A Landau-level droplet of twelve bosons at L = 22 with contact repulsion: bounds from smaller clusters

Twelve bosons in the plane are restricted to one Landau level, with orbitals of angular momentum 0, 1, 2, … and total angular momentum L = 22, which leaves 905 states. A pair of relative angular momentum m (even) has the energy V_m = 1 at m = 0 and 0 beyond. Bound the least interaction energy E.

Bounds are rounded outwards (lower ones down, upper ones up), the certificate's constant down, and the first term of each S(x) up. Gaps come from the printed numbers.

The energy is Σ V_m n_m, where n_m ≥ 0 is the mean number of pairs with that m, so conditions on the n_m bound it from below. The m of the 66 pairs sum to 12/2 times the part of L that isn't in the centre of mass, so Σ m n_m ≤ 12·22/2 = 132, a mean m ≤ 2. That allows n₂ = 66, so it gives only E ≥ 0.

The guiding-centre structure factor at wave number √x is a mean square. Averaged over directions, that says S(x) = 6 exp(x/2) + Σ n_m L_m(x) ≥ 0, with Laguerre's L_m. With the first term rounded up, that optimum has S(1.5) ≈ 12.71 + 66·(−0.875) ≈ −45.0. Imposing it at 19 points up to x = 5 gives 17.83, at n₀ ≈ 17.84, n₂ ≈ 39.24 and n₆ ≈ 8.92 (rounded afterwards). The rounded certificate is V_m ≥ 0.604 − 0.129 m + 0.396 L_m(1.5) for m = 0, 2, …, 22, so E ≥ 66·0.604 − 0.129·132 − 0.396·12.71 ≥ 17.80. The unrounded certificate, which isn't printed, proves the stronger 17.83.

Clusters give another bound. Let e_k(M) be the least energy of k particles with angular momentum M. Any k of the twelve have the same energy per pair as the whole, and a mean internal M ≤ 22(k − 1)/11, so the lower convex hull of e_k over all M ≤ 22 bounds that energy. Only M near the mean are listed, but the hull also takes in the others, bounded by diagonalization or by the hull for k − 1.
k = 3, mean M ≤ 4: for M = 0 to 9, e₃ ≥ 3, 3, 1.5, 0.75, 0.75, 0.75, 0, 0, 0, 0. The one internal state at M = 3 has (3 V₀ + 9 V₂)/4. The hull rests on M = 3 and 6, so E ≥ (66/3)·[(2/3)·0.75 + (1/3)·0] ≥ 11.00.
k = 4, mean M ≤ 6: for M = 1 to 11, e₄ ≥ 5.9999, 4, 3, 2, 1.9999, 1.3818, 1.3749, 0.6635, 0.6635, 0.6635, 0.6635. The hull rests on M = 4 and 8, so E ≥ (66/6)·[(1/2)·2 + (1/2)·0.6635] ≥ 14.64.
k = 5, mean M ≤ 8: for M = 3 to 13, e₅ ≥ 6.25, 5, 3.75, 3.7499, 3.547, 2.3764, 2.2579, 1.8005, 1.8005, 1.2296, 1.2296. The hull rests on M = 8, so E ≥ (66/10)·2.3764 ≥ 15.68.
k = 6, mean M ≤ 10: for M = 5 to 15, e₆ ≥ 7.5, 6, 5.9999, 5.2123, 4.5863, 3.87, 3.8344, 3.1281, 3.1281, 2.6938, 2.1429. The hull rests on M = 10, so E ≥ (66/15)·3.87 ≥ 17.02.
k = 7, mean M ≤ 12: for M = 7 to 17, e₇ ≥ 8.75, 8.7499, 8.1539, 6.9697, 6.4215, 5.7553, 5.7553, 4.9103, 4.4471, 4.4471, 3.9812. The hull rests on M = 12, so E ≥ (66/21)·5.7553 ≥ 18.08.
k = 8, mean M ≤ 14: for M = 9 to 19, e₈ ≥ 11.9999, 11.2385, 10.0995, 9.2296, 8.8555, 7.9276, 7.673, 7.0568, 6.7422, 5.9678, 5.9678. The hull rests on M = 14, so E ≥ (66/28)·7.9276 ≥ 18.68.

From above, the best single configuration, in the orbitals 1¹⁰ 6² (exponents are occupations), has n₀, n₂, …, n₁₄ ≈ 24.91, 31.06, 1.67, 7.91, 0.10, 0.12, 0.23, 0 and, from all its unrounded n_m, E ≤ 24.92. Diagonalization gives 20.27, 32.01, 7.70, 5.51, 0.50, 0.01, 0.0005, 4×10⁻⁶ and E ≤ 20.27.
bound | largest matrix | E ≥ | gap/20.27 | time
pairs | 1 | 0.00 | 100% | –
pairs and S(x) | 1 | 17.83 | 12% | 4 ms
k = 3 | 12 | 11.00 | 46% | 8 ms
k = 4 | 27 | 14.64 | 28% | 10 ms
k = 5 | 57 | 15.68 | 23% | 20 ms
k = 6 | 110 | 17.02 | 16% | 20 ms
k = 7 | 201 | 18.08 | 11% | 20 ms
k = 8 | 638 | 18.68 | 7.8% | 0.3 s

For L = 19 to 24, the best of these methods, rerun at each L, put E in [21.61, 23.20], [20.63, 21.98], [19.66, 21.62], [18.68, 20.27], [17.95, 19.79], [17.21, 18.91].